Bounds on the spin states of ions of spin 1 and 3/2 joined by a ligand at 80°

The cluster has seven orbitals and nine electrons, with model parameters in eV:
- ion A: orbitals d₁ and d₂ at ε = −8; U = 6, J = 1
- ligand L: orbitals x and y at ε = −8; U = 4, J = 0.8
- ion B: orbitals d₁, d₂ and d₃ at ε = −12; U = 6, J = 1
Each atom has Σ εᵢnᵢ + U Σ nᵢ↑nᵢ↓, plus Kanamori's (U − 5J/2)nᵢnⱼ − 2J Sᵢ·Sⱼ + J(c†ᵢ↑c†ᵢ↓cⱼ↓cⱼ↑ + h.c.) for each pair of its orbitals. The hopping −t Σσ (c†ᵢσ cⱼσ + h.c.) has t = 0.77 for A(d₁)–L(x); t = −0.77 for B(d₁)–L(x); t = 0.92 for A(d₁)–L(y) and B(d₁)–L(y).

E(S) is this finite model's lowest energy with total spin S, measured from −56 eV, the rounded minimum without hopping. Which spin is lowest, and how much of the Hilbert space does a proof need?

Bounds are rounded outwards (lower ones down, upper ones up, after a tiny safety margin that can shift even round values). Differences and percentages come from the printed numbers.

Write n(s) for an atom with n electrons and spin s. The atomic multiplets used below are
- A: 1(1/2) at −8; 2(1) at −13; 2(0) at −11; 3(1/2) at −11
- L: 2(1) at −14.4; 2(0) at −12.8 and −11.2; 3(1/2) at −16; 4(0) at −16
- B: 2(1) at −21; 3(3/2) at −27; 3(1/2) at −24; 4(1) at −25; 4(0) at −23

Sort the states of spin S into classes by the multiplet on each atom. If a state's parts have lengths xₖ, then ⟨H⟩ ≥ Σ fₖxₖ² − 2Σ τₖₗxₖxₗ, where fₖ is class k's atomic energy and τₖₗ, for l < k, is the norm of the hopping between two classes. So this comparison matrix's lowest eigenvalue bounds E(S) from below. H also conserves the parity of the electron count in each of {A(d₁), L(x), L(y), B(d₁)}, A(d₂), B(d₂) and B(d₃), so each parity sector can have its own matrix, and E(S) is at least the least of their bounds. Numerically a lowest state lies in (even, odd, odd, odd) for S = 1/2, 3/2 and 5/2. There the matrix has 19 classes for S = 1/2, 14 classes for S = 3/2 and four classes for S = 5/2, of which the table lists the main ones.

class | A L B | f | τ to earlier rows, S = 1/2 | τ to earlier rows, S = 3/2 | τ to earlier rows, S = 5/2 | x² at the bound, S = 5/2 | true weight
1 | 2(1) 4(0) 3(3/2) | 0 | – | – | – | 0.697 | 0.698
2 | 2(0) 4(0) 3(3/2) | 2 | no such state | – | no such state | – | –
3 | 2(1) 3(1/2) 4(1) | 2 | 1.20 to 1 | 1.20 to 1 | 1.20 to 1 | 0.143 | 0.142
4 | 3(1/2) 3(1/2) 3(3/2) | 2 | 1.20 to 1 | 1.20 to 1, 1.20 to 2 | 1.20 to 1 | 0.142 | 0.142
5 | 2(1) 4(0) 3(1/2) | 3 | 1.20 to 3 | 1.20 to 3 | no such state | – | –
6 | 2(0) 3(1/2) 4(1) | 4 | – | 1.20 to 2 | no such state | – | –
7 | 2(1) 3(1/2) 4(0) | 4 | 1.20 to 5 | 1.20 to 5 | no such state | – | –
8 | 2(0) 4(0) 3(1/2) | 5 | 1.20 to 6 | no such state | no such state | – | –
9 | 3(1/2) 3(1/2) 3(1/2) | 5 | 1.20 to 5, 1.20 to 8 | 1.20 to 5 | no such state | – | –
10 | 3(1/2) 2(1) 4(1) | 5.6 | 1.20 to 3, 0.693 to 4, 1.04 to 6, 1.20 to 9 | 1.20 to 3, 1.20 to 4, 1.04 to 6, 0.980 to 9 | 1.20 to 3, 1.20 to 4 | 0.018 | 0.018
11 | 1(1/2) 4(0) 4(1) | 7 | 1.47 to 3, 0.848 to 6 | 1.47 to 3, 0.848 to 6 | no such state | – | –
12 | 3(1/2) 2(0) 4(1) | 7.2 | 1.04 to 3, 0.980 to 4, 0.600 to 6, 0.693 to 9 | 1.04 to 3, 0.980 to 4, 0.600 to 6, 0.693 to 9 | no such state | – | –
13 | 3(1/2) 4(0) 2(1) | 8 | 1.39 to 4, 0.980 to 9 | 1.39 to 4, 0.980 to 9 | no such state | – | –
14 | 3(1/2) 2(0) 4(1) | 8.8 | 1.04 to 3, 0.980 to 4, 0.600 to 6, 0.693 to 9 | 1.04 to 3, 0.980 to 4, 0.600 to 6, 0.693 to 9 | no such state | – | –

With their entries unrounded, the whole matrices' lowest eigenvalues are at least −1.4015, −1.5480 and −1.0847. Next, keep all states below a cut in f. Alone they give an upper bound. Keeping their coupling to the rest, whose own block is replaced by floors from its comparison matrix, gives a lower bound. For S = 5/2 the cuts keep 1, 11, 17 and 21 of 21 states. The last row is a verified diagonalization, and the others took 1.4 s in all.

method | E(1/2) | E(3/2) | E(5/2)
classes by charge alone | ≥ −2.1164 | ≥ −2.1144 | ≥ −1.1280
classes by multiplet | ≥ −1.7384 | ≥ −1.9161 | ≥ −1.1280
classes by multiplet and parity | ≥ −1.4015 | ≥ −1.5480 | ≥ −1.0847
cut at 1 eV | [−1.402, 0.001] | [−1.548, 0.001] | [−1.085, 0.001]
cut at 3 eV | [−1.366, −0.969] | [−1.286, −0.969] | [−1.082, −0.969]
cut at 6 eV | [−1.0721, −1.0076] | [−1.0756, −1.0369] | [−1.0814, −1.0813]
cut at 10 eV | [−1.0721, −1.0720] | [−1.0756, −1.0755] | [−1.0814, −1.0813]
all states | [−1.07210, −1.07209] | [−1.07560, −1.07559] | [−1.08135, −1.08134]

For S = 5/2 the multiplet bound in the sector shown misses the last row's upper end by 0.00336 eV, or 0.31% of |E(5/2)|, which measures the gain from hopping. Making the true state's couplings between classes all negative changes nothing, so the slack comes from its parts not attaining the norms and floors. The ground state is a sextet, and the quartet is 5.74 to 5.76 meV higher. Given its upper bound, the rows down to the cut at 6 eV already exclude the other spins shown. Comparing the bounds by multiplet and parity with each other would wrongly favour S = 3/2. Successive intervals from S = 1/2 are in the ratio 1 : 1.64, where a Heisenberg coupling gives 1 : 5/3 and pure double exchange gives equal ones.

With every hopping scaled, the bound by multiplet and parity and a numerical eigenvector give these brackets.

factor | E(1/2) | E(3/2) | E(5/2) | width/|E(5/2)|
0.25 | [−0.0898, −0.0873] | [−0.0913, −0.0873] | [−0.08752, −0.08747] | 0.057%
0.5 | [−0.357, −0.324] | [−0.377, −0.325] | [−0.32638, −0.32592] | 0.14%
1.5 | [−3.022, −2.007] | [−3.248, −2.014] | [−2.0336, −2.0257] | 0.39%
2 | [−4.986, −3.037] | [−5.169, −3.046] | [−3.074, −3.060] | 0.46%